A moment hierarchy for Cr₈V as a ring of 9

Sites 1…8 are Cr³⁺ (s = 3/2); site 9 is V⁴⁺ (s = 1/2). H = Σ J Sᵢ·Sⱼ over 9 bonds (model values, cm⁻¹):
J = 12 on 1–2, 2–3, 3–4, 4–5, 5–6, 6–7, 7–8
J = 2 on 1–9, 8–9
It has 131,072 states and 2 site symmetries. Enclose its ground-state energy E₀.

Bounds are rounded outwards (lower ones down, upper ones up). Gaps and percentages come from the printed bounds.

Luttinger–Tisza. As a matrix, J + diag(μ) ⪰ 0 for μ = 12.2 on {1,8}, 24 on {2…7} and 2.3 on {9}. Then H + ½Σ μSᵢ² is a sum of squares, and E₀ ≥ −½Σ μ s(s+1) = −½(2×12.2×3.75 + 6×24×3.75 + 2.3×0.75) ≥ −316.62. With s² instead, unentangled states have ⟨H⟩ ≥ −189.74.

Or split H into solvable pieces and their symmetry images, and add up the minima. S(A) sums the spins on the sites A:
  2 S₁·S(2,9) ≥ −2×(3/2)×(2 + 1) = −9; likewise S₈·S(7,9)
  6 S₂·S(1,3) ≥ −6×(3/2)×(3 + 1) = −36; likewise S₇·S(6,8)
  6 S₃·S(2,4) ≥ −6×(3/2)×(3 + 1) = −36; likewise S₆·S(5,7)
  6 S₄·S(3,5) ≥ −6×(3/2)×(3 + 1) = −36; likewise S₅·S(4,6)
  4 S₁·S₂ ≥ −4×(3/2)×(3/2 + 1) = −15; likewise S₇·S₈
Pairs in several pieces get their full J: 6 + 4 + 2 = 12 on 1–2; 2×6 = 12 on 2–3, 3–4, 4–5 (and pairs equivalent by symmetry). So E₀ ≥ −2×9 − 2×36 − 2×36 − 2×36 − 2×15 = −264. Luttinger–Tisza's optimum would make 6 S₃·S(2,4) ≈ −44.9, below its minimum.

From above, couple spins of sizes a and b to c (a ⊗ b → c), step by step. In a coupled state Sᵢ acts as gᵢS(A) (projection theorem), with g = 1 at first. Joining A to B adds the energy K times the product S(A)·S(B), where K = Σ J gᵢgⱼ over the bonds between them:
  Align S(1,3) to 3: g = 1/2.
  Align S(6,8) to 3: g = 1/2.
  S(6,8) with S₇, 3 ⊗ 3/2 → 3/2: product (3.75 − 12 − 3.75)/2 = −6, K = 2×12×(1/2) = 12, energy −72; g scales by (12 − 6)/3.75 = 8/5 and −3/5.
  S(1,3) with S₂, 3 ⊗ 3/2 → 3/2: product (3.75 − 12 − 3.75)/2 = −6, K = 2×12×(1/2) = 12, energy −72; g scales by (12 − 6)/3.75 = 8/5 and −3/5.
  S₄ with S(6,7,8), 3/2 ⊗ 3/2 → 3: product (12 − 3.75 − 3.75)/2 = 2.25, K = 0, energy 0; g scales by 1/2 and 1/2.
  S(1,2,3) with S₅, 3/2 ⊗ 3/2 → 3: product (12 − 3.75 − 3.75)/2 = 2.25, K = 0, energy 0; g scales by 1/2 and 1/2.
  S(1,2,3,5) with S(4,6,7,8), 3 ⊗ 3 → 0: product (0 − 12 − 12)/2 = −12, K = 2×12×(2/5)×(1/2) + 12×(1/2)×(1/2) = 7.8, energy −93.6.
So E₀ ≤ −2×72 − 93.6 = −237.6, with S = 1/2 carried by S₉.

Matrix-product states of spin 1/2 keeping 10, 30 and 46 multiplets (0.9 s) certify E₀ ≤ −244.63, −244.64 and −244.64. From below, minimize ⟨H⟩ over moments that obey ⟨O†O⟩ ≥ 0 for O in a growing span of operators, and two commutator conditions that any ground state meets. Quadratics are Sᵢ·Sⱼ, Sᵢ×Sⱼ and the symmetric traceless tensors SᵢᵃSⱼᵇ (also with i = j). Gaps are relative to the best trial energy, −244.64:
  the identity and the 9 spins, which is Luttinger–Tisza with the best μ (20 moments, <0.1 s): E₀ ≥ −315.86, gap 29%
  + quadratics on the 9 bonds (113 moments, <0.1 s): E₀ ≥ −249.45, gap 2.0%
  + quadratics on 18 pairs within distance 2 (248 moments, 0.2 s): E₀ ≥ −248.13, gap 1.4%
  + quadratics on all 36 pairs (346 moments, 0.6 s): E₀ ≥ −246.64, gap 0.82%
  + ⟨[H, Sᵢ·Sⱼ×Sₖ]⟩ = 0 (346 moments, 0.5 s): E₀ ≥ −246.45, gap 0.74%
  + ⟨[O†, [H, O]]⟩ ≥ 0 (346 moments, 2 s): E₀ ≥ −246.20, gap 0.64%
  + Sᵢ(Sⱼ·Sₖ) and Sᵢ·Sⱼ×Sₖ on connected sites (735 moments, 2 s): E₀ ≥ −245.32, gap 0.28%
So −27.258 ≤ E₀/9 ≤ −27.182. Entanglement gains at least −189.74 + 244.64 = 54.9 cm⁻¹, and the enclosure's width, 0.68, is 1.2% of that.

The quadratics gain 69.22 in reaching −246.64. That bound falls to −250.31 (5% of the gain lost) without Sᵢ·Sⱼ, falls to −284.00 (54% of the gain lost) without Sᵢ×Sⱼ and falls to −246.80 (under 1% of the gain lost) without the tensors.

Uncertified mean ⟨Sᵢ·Sⱼ⟩ in the last relaxation (trial state in brackets), for 16 of the 36 pairs:
  distance 1: −3.17 (−3.20) on 2 pairs like 1–2, −0.44 (−0.09) on 2 pairs like 1–9, −2.68 (−2.67) on 2 pairs like 2–3, −2.93 (−2.94) on 2 pairs like 3–4, −2.74 (−2.74) on 4–5
  distance 2: 2.05 (2.10) on 2 pairs like 1–3, −1.32 (−2.02) on 1–8
  distance 3: −1.91 (−2.04) on 2 pairs like 1–4
  distance 4: 1.50 (1.70) on 2 pairs like 1–5
The pieces' gap of 7.9% arises as the trial state's unrounded correlations give 2 S₁·S(2,9) ≈ −6.6 against −9, 6 S₂·S(1,3) ≈ −35.23 against −36, 6 S₃·S(2,4) ≈ −33.6 against −36, 6 S₄·S(3,5) ≈ −34.1 against −36 and 4 S₁·S₂ ≈ −12.8 against −15.

With ⟨H⟩ at most the trial energy, quadratics and commutators certify that in any ground state ⟨Sᵢ·Sⱼ⟩, averaged over the 2 pairs like 1–9, is in [−0.76, 0.01], which leaves its sign open. Likewise S(S+1) ≤ 1.7, so the total spin is 1/2.